Random springs in a harmonic striped square lattice: the zero-point energy

Atoms of mass 1 (A) and 2 (B) on the infinite striped square lattice (rows of A sites alternate with rows of B sites) have one displacement x each. An A site (1/2 of all) has 2 AA bonds and 2 AB bonds, and a B site has 2 AB bonds and 2 BB bonds. A bond costs ½K(x_i − x_j)², with K = 4 (AA), 2 (AB) and 1 (BB). Independently, with probability 1/2, each BB bond has its stiffness multiplied by 3.
Bound the quantum ground-state energy per atom, e, with ħ = 1.

Bounds and ranges, including those in percent, are rounded outwards (lower ends down, upper ends up). Gaps and other percentages come from the printed bounds.

Let ξ = 1 or 3 be the factor on a BB bond's stiffness, so that ξ_k = ⟨ξᵏ⟩ = 2, 5, 14, 41. With D the force-constant matrix in mass-weighted coordinates, e = ½ tr √D per atom. This is 1.241473 to 1.241555 if every ξ = 1, and 1.361314 to 1.361385 if every ξ = 3. It is jointly concave in the ξ's and, as a trace norm, jointly convex in their square roots. By Jensen's inequality, the uniform crystal with ξ = 2 gives e ≤ 1.30602, and that with ξ = 1.866 ≤ ⟨√ξ⟩² gives e ≥ 1.29792. Raising one ξ lowers D^(−1/2), and with it the slope of e in any other, so e is also concave in the probability. Two pure domains thus give e ≥ 1/2 × 1.241473 + 1/2 × 1.361314 ≥ 1.30139.

At most μ₀ = 1 mode per atom can have ω > 0. The moments μ_k = tr Dᵏ per atom are sums over closed walks on the springs. Staying on one has the weight K(1/m_i + 1/m_j), and stepping to another at the same atom ±K/m. Using one BB bond j times brings a factor ξ_j:
μ₁ = 7 + ½ξ₁ = 8
μ₂ = 94 + 2ξ₁ + ½ξ₂ + ¼ξ₁² = 203/2
μ₃ = 1528 + 12ξ₁ + 3ξ₂ + (3/2)ξ₁² + ½ξ₃ + ¾ξ₁ξ₂ = 3175/2
μ₄ = 26624 + 176ξ₁ + 20ξ₂ + 10ξ₁² + 4ξ₃ + 6ξ₁ξ₂ + ½ξ₄ + ξ₁ξ₃ + (9/16)ξ₂² + (1/8)ξ₁²ξ₂ = 436753/16

Now 2e sums ω over the modes, and μ_k sums ω²ᵏ. By Hölder's inequality, e ≤ ½√(μ₀μ₁) ≤ 1.4143 and e ≥ ½√(μ₁³/μ₂) ≥ 1.1229. Polynomials that are nonnegative for ω ≥ 0 and have no odd power beyond ω, summed over the modes, do better:
(ω − 2)²(ω − 4)²(ω² + 12ω + 44) = ω⁶ − 48ω⁴ + 1200ω² − 3456ω + 2816 ≥ 0, so 6912e ≤ 2816μ₀ + 1200μ₁ − 48μ₂ + μ₃, or e ≤ 1.3212.
ω(ω − 3)²(ω − 4)²(61ω³ + 854ω² + 4309ω + 8232) = 61ω⁸ − 3194ω⁶ + 64621ω⁴ − 762480ω² + 1185408ω ≥ 0, so 2370816e ≥ 762480μ₁ − 64621μ₂ + 3194μ₃ − 61μ₄, or e ≥ 1.2426.

Such polynomials with n double roots need the moments up to μ_2n, and the best roots are Gauss nodes. The moments are exact, from an expansion in the fluctuations of ξ with the listed number of terms.
n | μ_2n/μ_(2n−1) | terms | e ≥ | e ≤ | gap/upper bound | seconds from n − 1 to n
2 | 17.2 | 61 | 1.258 | 1.321 | 4.8% | 0.002
3 | 18.5 | 215 | 1.2839 | 1.3089 | 1.9% | 0.003
4 | 19.0 | 681 | 1.2939 | 1.3054 | 0.88% | 0.005
5 | 19.3 | 2067 | 1.2977 | 1.3042 | 0.50% | 0.01
6 | 19.4 | 6157 | 1.2994 | 1.3035 | 0.31% | 0.03
8 | 19.7 | 52256 | 1.30112 | 1.30294 | 0.14% | 0.2
10 | 19.8 | 426286 | 1.30176 | 1.30274 | 0.075% | 2
12 | 19.9 | 3401177 | 1.30206 | 1.30265 | 0.045% | 28
In all, 1.30206 ≤ e ≤ 1.30265.

The random mixture lies 0.04% to 0.10% above two pure domains. At other probabilities, with n = 11 or the domains for the lower bound:
probability | μ₁ | μ₂ | e ≥ | e ≤ | excess over domains
0.1 | 7.6 | 97.66 | 1.25345 (domains) | 1.25408 | at most 0.050%
0.25 | 7.75 | 99.0625 | 1.27169 | 1.27246 | 0.01% to 0.09%
0.75 | 8.25 | 104.0625 | 1.33167 | 1.33239 | 0.01% to 0.08%
0.9 | 8.4 | 105.66 | 1.34932 (domains) | 1.34994 | at most 0.046%